Ground state of 28 particles with the Riesz repulsion 1/r² in a 2D harmonic trap

28 identical classical particles move in 2 dimensions, each with the energy U = ρ²/2 at distance ρ from the centre. Each of the 378 pairs adds v = 1/r², with r the straight-line distance. Enclose the lowest energy E₀ over all configurations.

Bounds are rounded outwards (lower ones down, upper ones up). Gaps come from the printed bounds.

The tangent in r² at r = 2.74 gives v ≥ 0.26639 − 0.017742r² (rounded outwards). As Σ_pairs r² ≤ 28 Σρ², each particle is left with U − 0.496776ρ² ≥ 0, and E₀ ≥ 100.6. A regular 28-gon at ρ = 2.84 has the distances 0.636, 1.264, 1.876, 2.464, 3.022, 3.541, 4.016, 4.441, 4.809, 5.118, 5.361, 5.538, 5.644, 5.68. Unrounded, they give v = 2.47, 0.626, 0.284, 0.165, 0.110, 0.0797, 0.0620, 0.0507, 0.0432, 0.0382, 0.0348, 0.0326, 0.0314, 0.0310, with U = 4.0328, so E₀ ≤ 226.2.

The best of 600 numerical descents (2 mirror lines), with its particles grouped by ρ, and with distances and energies from the unrounded positions:
particles | ρ | azimuths φ (°) | nearest r | ΣU | Σv within
4 | 0.72 to 0.79 | 65 155 245 335 | 1.064 | 1.13 | 4.43
10 | 1.66 to 1.89 | 11 47 82 118 155 191 227 262 298 335 | 1.1 to 1.13 | 16.04 | 12.71
14 | 2.86 to 3.07 | 0 26 52 77 104 129 155 180 206 232 257 284 309 335 | 1.18 to 1.27 | 60.72 | 13.06
Pairs between rows add 15.17 (1 with 2), 6.92 (1 with 3), 25.61 (2 with 3). The total, verified and rounded up, gives E₀ ≤ 155.79.

Let K(x, x′) = Σ_m K_m(ρ, ρ′) cos m(φ − φ′). If each K_m is a positive semidefinite form in a few functions of ρ, then Σ_ij K, with i = j included, is a sum of squares. Subtracting it and sharing the one-body terms among the pairs gives E₀ ≥ 378 min [v − 2K(x, x′) + W(x) + W(x′)] with W = [U − K(x, x)]/27. With functions adapted to the trial configuration above, a semidefinite program picks K at sampled positions, and the minimum is then bounded rigorously on small cells, and far out by the growth of U. Its dual, the relaxed optimum, is a pair distribution that no configuration need have. The table gives its (uncertified) particle count and mean ρ in zones cut midway between the rows above. Gaps are relative to 28a|v′(a)| = 42.3, with a = 1.15 the median nearest distance.
functions for m = 0, 1, … | relaxed optimum | lower bound | gap | seconds
4 2 2 1 1 | 4.14 at 0.72, 16.99 at 1.95, 6.87 at 2.86 | 133.7 | 52% | 7.7
5 3 3 2 2 1 1 1 | 5.59 at 0.92, 7.35 at 1.8, 15.06 at 2.69 | 145.7 | 24% | 6.1
6 5 4 4 3 3 3 2 2 1 1 1 | 3.52 at 0.71, 10.13 at 1.67, 14.35 at 2.87 | 153.66 | 5.0% | 8.4
8 7 6 6 6 5 5 4 4 3 3 2 2 2 1 1 1 1 | 4.74 at 0.82, 9.63 at 1.84, 13.63 at 2.95 | 155.40 | 0.92% | 25
11 9 9 8 8 8 7 7 6 6 5 5 4 4 4 3 3 3 2 2 2 1 1 1 | 4.13 at 0.77, 9.95 at 1.8, 13.92 at 2.94 | 155.55 | 0.57% | 65

A harmonic costs nothing on a thin ring where its own sum vanishes. On the trial's largest row, the unrounded angles give Σ_ij cos m(φ − φ′) = 0, 0.01, 0, 0.001, 0, 0.02, 0, 0.03, 0, 0.01, 0, 0.34, 0, 194.85 for m = 1 to 14. Of the best kernel's gap of 0.24 (with shares from unrounded values), 14% is the trial's Σ_ij K. Passing from sampled positions to whole cells loses 67%, and the rest is pairs above the minimum.

The number n of particles with ρ < 2.375 is 14 in the trial and 14.08 in the best kernel's relaxed optimum. Once n is fixed, pairs with two, one or no particles there can have separate minima. For n = 14 a new kernel gives 91 × 0.41128 + 196 × 0.41164 + 91 × 0.41203 ≥ 155.60. One more kernel is made for n = 0 to 13 together and one for n = 15 to 28 together (147 s in all), and each n takes the best bound from any kernel, the earlier ones included:
n | E, at least
0 to 11 | 155.80
12 | 155.72
13 | 155.63
14 | 155.60
15 | 155.62
16 | 155.67
17 | 155.71
18 | 155.76
19 to 28 | 155.80
Bounds above 155.79 rule out all but n = 12 to 18 for a ground state. In all, 155.60 ≤ E₀ ≤ 155.79, a gap of 0.45% against the tangent's 130%.